NH₃⁹⁺ as an irregular cluster: a two-sided bound from Temple's inequality, with the next level bounded by Sturmians

An electron moves around these fixed nuclei, with positions (x, y, z) in bohr:
  1: charge 7 at (0, 0, 0)
  2: charge 1 at (0.39, −0.01, 0.18)
  3: charge 1 at (0.16, 0.33, 0.1)
  4: charge 1 at (−0.23, 0.07, 0.2)
E is the ground-state energy. In atomic units, without the constant repulsion between the nuclei, H = −∇²/2 + V, where V is the sum over the nuclei of −(charge)/(distance from the nucleus). Write Δ for ∇².
A variational calculation with many Gaussians gives E ≈ −32.578 (computed). It guides the search, but the proof does not rely on it. The task is to bound E from both sides, without a basis set. Proved bounds are rounded outwards at each step, and the window comes from the printed bounds.

Let E₁ be the next level. On these states (H − E)(H − E₁) ≥ 0, as no level lies between. For a trial state with mean ⟨H⟩ < E₁ and variance σ² = ⟨H²⟩ − ⟨H⟩², that gives
  ⟨H⟩ − σ²/(E₁ − ⟨H⟩) ≤ E ≤ ⟨H⟩ (Temple's inequality).
E₁ may be replaced by a proved lower bound that is still above ⟨H⟩, but not by a variational estimate, which is too high. So first bound E₁ from below.

Let T = (k² − ∇²)/2. By the Birman–Schwinger principle, H has as many levels below −k²/2 as −kT⁻¹V has eigenvalues above k. For one nucleus of charge Z, that operator's eigenvalues are Z/n, and its eigenfunctions are the Sturmians of shell n, which are hydrogen-like orbitals that all have the exponent k. Keep the shells n ≤ N on each nucleus, and raise its other eigenvalues to Z/(N + 1). In the inner product ⟨f|T|g⟩, that gives
  −kT⁻¹V ≤ C + F,
where the number C is the sum of Z/(N + 1) over the nuclei, and F is the sum of Z(1/n − 1/(N + 1)) times the projection on each shell that is kept. F has finite rank, so its eigenvalues are those of a small matrix of the Sturmians' overlaps. These are polynomials times exponentials, such as (1 + kR) exp(−kR) for two 1s Sturmians a distance R apart. If C plus F's second largest eigenvalue on these states is at most k, then E₁ ≥ −k²/2. Here are the smallest such k, rounded up, as shells are added:
  N | size of the matrix | C | k | F's two largest eigenvalues | −k²/2, rounded down
  1 | 4 | 5.000 | 5.53 | 3.774, 0.524 | −15.3
  2 | 20 | 3.333 | 5.1 | 5.340, 1.765 | −13.1
One more step, not shown, raises the bound by less than 5% of its distance from the computed E, so it is not kept. At k = 5.1, the condition was verified in interval arithmetic, which proves E₁ ≥ −13.1.

Terms that are alike share a coefficient, and are written as sums:
  Σ is over all the nuclei
  Σ_A is over nucleus 1
  Σ_B is over nucleus 2
  Σ_D is over nucleus 4
  Σ_K is over the pair (1, 4), 0.31 apart
  Σ_L is over the pair (1, 3), 0.38 apart
  Σ_N is over the pair (1, 2), 0.43 apart
  Σ_O is over the pair (3, 4), 0.48 apart
Inside a sum, a is the electron's distance from the first nucleus and b from the second. So |∇a| = 1 and Δa = 2/a, and c = ∇a·∇b is the cosine of the angle between the directions to the two nuclei. Also r² = x² + y² + z².

Now take ψ = P, with P a combination of Slater-like functions, so that Hψ = VP − ΔP/2. The variance is the mean square of Hψ/ψ − ⟨H⟩, the deviation of the local energy. The tables of regions show where that is large, but do not steer the search. Each round scans a fixed list of functions, with exponents and constants sized from the variational calculation, skipping any that are nearly combinations of those in use. Of the candidates that do not raise ⟨H⟩ too far, it keeps the one that gives the least σ². The others shown are sampled afterwards, favouring a low σ² or ⟨H⟩ but leaving out near-ties with the one kept. These rounds are only computed, and the last state is then treated rigorously.

Using the computed E, draw an exponent at random near 0.9√(−2E), and round it. Start with equal orbitals on all the nuclei, P = Σ(exp(−7.3a)).
Then ⟨H⟩ ≈ −21.5 and σ² ≈ 980. Temple's correction is about 980/8.4 ≈ 120.

Round 1. The variance comes from these regions:
  region | probability | share of σ² | mean deviation there
  within 0.1 of nucleus 1 | 4% | 5% | −33
  within 0.1 of nucleus 2 | 3% | 28% | 70
  within 0.1 of nucleus 3 | 3% | 27% | 60
  within 0.1 of nucleus 4 | 4% | 26% | 60
  in between | 71% | 13% | −5
  over 0.3 from every nucleus | 15% | 1% | −8
Some of the candidates have these Laplacians:
  f = Σ_L(exp(−7.3a)/(0.5 + b)), Δf = Σ_L((−14.6/(a(0.5 + b)) + 53.29/(0.5 + b) − 2/(b(0.5 + b)²) + 14.6c/(0.5 + b)² + 2/(0.5 + b)³) exp(−7.3a)).
  f = Σ_K(exp(−3.65a − 3.65b)), Δf = Σ_K((−7.3/a − 7.3/b + 26.645(1 + c)) exp(−3.65a − 3.65b)).
  f = Σ_A(exp(−7.3a)), Δf = Σ_A((53.29 − 14.6/a) exp(−7.3a)).
  f = Σ_L(exp(−3.65a − 3.65b)/(a + b)), Δf = Σ_L((−7.3/(a(a + b)) − 7.3/(b(a + b)) + 26.645(1 + c)/(a + b) − 2/(a(a + b)²) − 2/(b(a + b)²) + 14.6(1 + c)/(a + b)² + 4(1 + c)/(a + b)³) exp(−3.65a − 3.65b)).
  f = Σ_B(exp(−7.3a)), Δf = Σ_B((53.29 − 14.6/a) exp(−7.3a)).
With the coefficients that minimize σ² for each of the 90 candidates, the results include:
  function | its coefficient | ⟨H⟩ | σ²
  Σ_L(exp(−7.3a)/(0.5 + b)) | 47 | −32.16 | 28.7
  z² exp(−7.3√(0.03 + r²))/(0.03 + r²) | 4.8 | −22.16 | 859
  Σ_K(exp(−3.65a − 3.65b)) | 47 | −25.41 | 394
  Σ_A(exp(−7.3a)) | 53 | −32.51 | 5.76
  Σ_L(exp(−3.65a − 3.65b)/(a + b)) | 2.0 | −23.28 | 798
  Σ_B(exp(−7.3a)) | −0.58 | −22.90 | 911
Keep Σ_A(exp(−7.3a)). Rounded, P = Σ(exp(−7.3a)) + 50 Σ_A(exp(−7.3a)).
Then ⟨H⟩ ≈ −32.51 and σ² ≈ 5.8. Temple's correction is about 5.8/19 ≈ 0.31.

Round 2. The variance comes from these regions:
  region | probability | share of σ² | mean deviation there
  within 0.1 of nucleus 1 | 18% | 50% | 2.2
  within 0.1 of nucleus 2 | under 0.5% | 5% | 6
  within 0.1 of nucleus 3 | under 0.5% | 3% | 1
  within 0.1 of nucleus 4 | 1% | 2% | −3.3
  in between | 70% | 35% | −0.7
  over 0.3 from every nucleus | 11% | 5% | 1.2
Some of the candidates have these Laplacians:
  f = Σ_L(exp(−5.84a − 1.46b)), Δf = Σ_L((−11.68/a − 2.92/b + 2.1316(17 + 8c)) exp(−5.84a − 1.46b)).
  f = z exp(−7.3√(0.03 + r²))/(0.03 + r²), Δf = (−36.5z/((0.03 + r²)√(0.03 + r²)) − 10z/(0.03 + r²)² + 53.29r²z/(0.03 + r²)² + 36.5r²z/((0.03 + r²)²√(0.03 + r²)) + 8r²z/(0.03 + r²)³) exp(−7.3√(0.03 + r²)).
  f = Σ_K(exp(−1.46a − 5.84b)), Δf = Σ_K((−2.92/a − 11.68/b + 2.1316(17 + 8c)) exp(−1.46a − 5.84b)).
  f = Σ_A(a exp(−10a)), Δf = Σ_A((2/a − 40 + 100a) exp(−10a)).
With the coefficients that minimize σ² for each of the 89 candidates, the results include:
  function | its coefficient | ⟨H⟩ | σ²
  Σ_L(exp(−5.84a − 1.46b)) | 22 | −32.539 | 1.75
  z exp(−7.3√(0.03 + r²))/(0.03 + r²) | 0.78 | −32.525 | 5.22
  Σ_K(exp(−1.46a − 5.84b)) | 3.3 | −32.511 | 4.83
  Σ_A(a exp(−10a)) | 20 | −32.514 | 2.57
Keep Σ_L(exp(−5.84a − 1.46b)). Rounded, P = Σ(exp(−7.3a)) + 60 Σ_A(exp(−7.3a)) + 20 Σ_L(exp(−5.84a − 1.46b)).
Then ⟨H⟩ ≈ −32.540 and σ² ≈ 1.8. Temple's correction is about 1.8/19 ≈ 0.095.

Round 3. The variance comes from these regions:
  region | probability | share of σ² | mean deviation there
  within 0.1 of nucleus 1 | 17% | 7% | 0.2
  within 0.1 of nucleus 2 | under 0.5% | 3% | 1
  within 0.1 of nucleus 3 | under 0.5% | 7% | 4
  within 0.1 of nucleus 4 | 1% | 15% | −6
  in between | 70% | 52% | −0.2
  over 0.3 from every nucleus | 12% | 16% | 1.4
Some of the candidates have these Laplacians:
  f = Σ_K(b exp(−7.3a)), Δf = Σ_K((2/b − 14.6b/a + 53.29b − 14.6c) exp(−7.3a)).
  f = Σ_D(a exp(−10a)), Δf = Σ_D((2/a − 40 + 100a) exp(−10a)).
With the coefficients that minimize σ² for each of the 88 candidates, the results include:
  function | its coefficient | ⟨H⟩ | σ²
  Σ_K(b exp(−7.3a)) | −17 | −32.562 | 0.999
  Σ_K(exp(−1.46a − 5.84b)) | 4.3 | −32.550 | 1.15
  z² exp(−7.3√(0.03 + r²))/(0.03 + r²) | no gain (meaning under about 1%)
  Σ_D(a exp(−10a)) | no gain
  Σ_K(exp(−3.65a − 3.65b)) | 9.6 | −32.553 | 0.807
Keep Σ_K(exp(−3.65a − 3.65b)). Rounded, P = Σ(exp(−7.3a)) + 100 Σ_A(exp(−7.3a)) + 28 Σ_L(exp(−5.84a − 1.46b)) + 10 Σ_K(exp(−3.65a − 3.65b)).
Then ⟨H⟩ ≈ −32.553 and σ² ≈ 0.82. Temple's correction is about 0.82/19 ≈ 0.043.

Round 4. The variance comes from these regions:
  region | probability | share of σ² | mean deviation there
  within 0.1 of nucleus 1 | 16% | 8% | −0.5
  within 0.1 of nucleus 2 | under 0.5% | 3% | −3.5
  within 0.1 of nucleus 4 | 1% | 2% | 0.3
  over 0.3 from every nucleus | 12% | 36% | 1.4
  elsewhere | 71% | 51% | −0.1
Some of the candidates have these Laplacians:
  f = Σ_N(exp(−7.3a)/(0.2 + b)), Δf = Σ_N((−14.6/(a(0.2 + b)) + 53.29/(0.2 + b) − 2/(b(0.2 + b)²) + 14.6c/(0.2 + b)² + 2/(0.2 + b)³) exp(−7.3a)).
  f = Σ_L(b² exp(−7.3a)), Δf = Σ_L((6 − 14.6b²/a + 53.29b² − 29.2bc) exp(−7.3a)).
  f = Σ_N(b exp(−7.3a)), Δf = Σ_N((2/b − 14.6b/a + 53.29b − 14.6c) exp(−7.3a)).
  f = Σ_O(a exp(−7.3b)), Δf = Σ_O((2/a − 14.6a/b + 53.29a − 14.6c) exp(−7.3b)).
With the coefficients that minimize σ² for each of the 87 candidates, the results include:
  function | its coefficient | ⟨H⟩ | σ²
  Σ_N(exp(−7.3a)/(0.2 + b)) | 6.8 | −32.563 | 0.558
  Σ_L(b² exp(−7.3a)) | −15 | −32.563 | 0.640
  Σ_B(exp(−7.3a)) | 0.54 | −32.554 | 0.787
  Σ_N(b exp(−7.3a)) | −19 | −32.567 | 0.518
  Σ_O(a exp(−7.3b)) | −1.7 | −32.554 | 0.744
Keep Σ_N(b exp(−7.3a)). Rounded, P = Σ(exp(−7.3a)) + 120 Σ_A(exp(−7.3a)) + 28 Σ_L(exp(−5.84a − 1.46b)) + 13 Σ_K(exp(−3.65a − 3.65b)) − 20 Σ_N(b exp(−7.3a)).
Then ⟨H⟩ ≈ −32.568 and σ² ≈ 0.53. Temple's correction is about 0.53/19 ≈ 0.028.
One more round finds a smaller σ², but it is below the search's preset floor on σ², so that state is not kept, and the search stops.

For the last state kept, integration with interval arithmetic on boxes, with separate bounds at the nuclei and far away, gives −32.5699 ≤ ⟨H⟩ ≤ −32.5653 and σ² ≤ 0.535. Temple's correction is at most 0.535/19.4 ≤ 0.0276, which proves −32.5975 ≤ E ≤ −32.5653, a window of 0.032.